A correlation in the Blume–Capel model on the honeycomb lattice

The infinite honeycomb lattice has sites A and B in each cell (x,y). The bonds are A–B, A–B(−1,0), A–B(0,−1) and their translates, where a bare letter means cell 0. Each site has a spin σ = +1, 0 or −1. The Boltzmann weight has a factor (4/3)^(σᵢσⱼ) for each bond. Bound ⟨σᵢσⱼ⟩ on sites A and B, averaged over the lattice's symmetries, in any periodic Gibbs state.

Bounds are rounded outwards (lower ones down, upper ones up), and the gaps between them come from the printed numbers.

Averaging over lattice symmetries and reversing all spins keeps a state Gibbs. In a Gibbs state any finite set of free sites has Boltzmann probabilities given its boundary (the Dobrushin–Lanford–Ruelle equations), but the boundary's distribution is unknown. So any quantity's average lies between its least and greatest conditional mean, and terms that average to zero by symmetry may be added to it first. The tables give these conditional means, with one boundary state for each distinct row of means, and in each ⟨X⟩ is the wanted average.

Let site 0 = A be free, with the boundary 1 = B, 2 = B(−1,0), 3 = B(0,−1). Take X = (σ₀σ₁ + σ₀σ₂ + σ₀σ₃)/3, Y = σ₀² and V = (σ₁² + σ₂² + σ₃²)/3. By symmetry ⟨Y⟩ = ⟨V⟩.
boundary | odds +:0:− | X | Y | V | X + (5/9)(Y − V)
+++ | 4096:1728:729 | 0.514 | 0.736 | 1 | 0.367
++0 | 256:144:81 | 0.2426 | 337/481 | 2/3 | 0.261
++− | 16:12:9 | 7/111 | 25/37 | 1 | −0.117
+00 | 16:12:9 | 7/111 | 25/37 | 1/3 | 0.253
+0− | 1:1:1 | 0 | 2/3 | 2/3 | 0
000 | 1:1:1 | 0 | 2/3 | 0 | 10/27
X is least at +0− and 000, so ⟨X⟩ ≥ 0. X + (5/9)(Y − V) is greatest at 000, so ⟨X⟩ ≤ 10/27.

Let sites 0 = B(−1,0) and 1 = A be free, with the boundary 2 = A(−1,0), 3 = A(−1,1), 4 = B, 5 = B(0,−1). Take X = σ₀σ₁ and Y = (σ₀σ₂ + σ₀σ₃ + σ₁σ₄ + σ₁σ₅)/4. By symmetry ⟨X⟩ = ⟨Y⟩.
boundary | X | Y | X − (2/7)(X − Y) | X + (7/15)(X − Y)
++++ | 0.2654 | 0.4238 | 0.311 | 0.1915
+++0 | 0.2017 | 0.2625 | 0.219 | 0.173
+++− | 0.1336 | 0.1834 | 0.148 | 0.110
++0− | 0.0664 | 0.1985 | 0.104 | 0.005
++−− | 0.005 | 0.306 | 0.091 | −0.135
+0+0 | 25/151 | 17/151 | 0.150 | 0.190
+0+− | 0.129 | 0.048 | 0.106 | 0.167
+00− | 25/263 | 41/526 | 166/1841 | 0.103
+−+− | 7/55 | 0 | 0.091 | 0.187
X − (2/7)(X − Y) is least at +00−, so ⟨X⟩ ≥ 166/1841. X + (7/15)(X − Y) is greatest at ++++, so ⟨X⟩ ≤ 0.1915.

Let sites 0 = B(0,−1), 1 = A(1,−1) and 2 = A be free, with the boundary 3 = A(0,−1), 4 = B(1,−1), 5 = B(1,−2), 6 = B, 7 = B(−1,0). Take X = (σ₀σ₁ + σ₀σ₂)/2, Y = (σ₀σ₃ + σ₁σ₄ + σ₁σ₅ + σ₂σ₆ + σ₂σ₇)/5, V = σ₁σ₂ and W = (σ₁σ₃ + σ₂σ₃)/2. By symmetry ⟨X⟩ = ⟨Y⟩ and ⟨V⟩ = ⟨W⟩.
boundary | X | Y | V | W | X − (1/9)(X − Y) + (2/17)(V − W) | X + (6/31)(X − Y) + (10/61)(V − W)
+++++ | 0.22698 | 0.39019 | 0.18136 | 0.40736 | 0.219 | 0.15834
++++0 | 0.198 | 0.267 | 0.113 | 0.320 | 0.181 | 0.151
++++− | 0.1674 | 0.2106 | 0.0385 | 0.2230 | 0.150 | 0.129
+++0− | 0.1377 | 0.2302 | −0.0374 | 0.1242 | 0.129 | 0.093
+++−− | 0.1113 | 0.3227 | −0.1083 | 0.0312 | 0.118 | 0.048
++0+0 | 0.174 | 0.145 | 0.074 | 0.232 | 0.152 | 0.154
++0+− | 0.1488 | 0.0905 | 0.0316 | 0.1342 | 0.130 | 0.143
++00− | 0.125 | 0.112 | −0.011 | 0.035 | 0.118 | 0.120
++0−− | 0.10414 | 0.20638 | −0.05080 | −0.05811 | 0.11636 | 0.086
++−+− | 0.130 | 0.039 | 0.025 | 0.036 | 0.119 | 0.146
++−0− | 0.113 | 0.063 | 49/2701 | −0.063 | 0.117 | 0.136
++−−− | 0.098 | 0.159 | 0.013 | −0.156 | 0.125 | 0.114
+0−0− | 0.102 | 0.089 | 0.048 | −0.162 | 0.125 | 0.139
+0−−− | 0.0934 | 0.1877 | 0.0773 | −0.2547 | 0.143 | 0.130
+−−−− | 0.091 | 0.288 | 0.138 | −0.347 | 0.170 | 0.132
0++++ | 0.1595 | 0.3024 | 0.1602 | 0 | 0.194 | 0.158
0+++0 | 0.1454 | 0.1898 | 0.0955 | 0 | 0.162 | 0.152
0+++− | 0.1316 | 0.1467 | 0.0255 | 0 | 0.136 | 0.133
0++0− | 0.120 | 0.180 | −0.044 | 0 | 0.121 | 0.101
0++−− | 0.110 | 0.284 | −0.109 | 0 | 0.117 | 0.058
0+0+0 | 0.137 | 0.079 | 0.061 | 0 | 0.138 | 0.158
0+0+− | 0.129 | 0.038 | 0.025 | 0 | 0.122 | 0.151
0+00− | 105/851 | 0.0737 | −0.0115 | 0 | 0.117 | 0.131
0+−+− | 0.128 | 0 | 49/2017 | 0 | 0.117 | 0.157
X − (1/9)(X − Y) + (2/17)(V − W) is least at ++0−−, so ⟨X⟩ ≥ 0.1163. X + (6/31)(X − Y) + (10/61)(V − W) is greatest at +++++, so ⟨X⟩ ≤ 0.1584.

Using every such identity gives a linear program for the boundary states' probabilities. Each row below adds one set of free sites, which replaces any that it contains. Gaps are relative to |⟨σᵢσⱼ⟩|, which is 0.135 at the last row's midpoint.
region added | unknowns | ⟨σᵢσⱼ⟩ ≥ | ⟨σᵢσⱼ⟩ ≤ | gap | time
each single site | 6 | 0.000 | 0.369 | 273% | 0.01 s
B(−1,0), A | 17 | 0.090 | 0.190 | 74% | 0.01 s
B(0,−1), A(1,−1), A | 70 | 0.118 | 0.152 | 25% | 0.05 s
A, B, A(1,0), A(0,1) | 76 | 0.122 | 0.152 | 22% | 0.07 s
B(0,−1), A(1,−1), A, B, A(1,0) | 281 | 0.127 | 0.143 | 12% | 2 s
B(0,−1), A(1,−1), B(1,−1), A, B, A(1,0) | 128 | 0.127 | 0.143 | 12% | 1 s

In row 3, the range is [0.090, 0.227] from one region and its own symmetries alone, [0.108, 0.181] with identities between single sites and [0.117, 0.152] with those between pairs. The largest shifts, in total variation, that each neighbour alone can cause in a site's distribution sum to as much as 3×287/1443 ≈ 0.597, so Dobrushin's criterion proves the Gibbs state unique. With the weight (4/3)^(σᵢσⱼ) changed to w^(σᵢσⱼ), row 3 gives [0.041, 0.044] at w = 11/10, [0.078, 0.087] at w = 6/5, [0.187, 0.359] at w = 5/3 and [0.279, 0.802] at w = 5/2.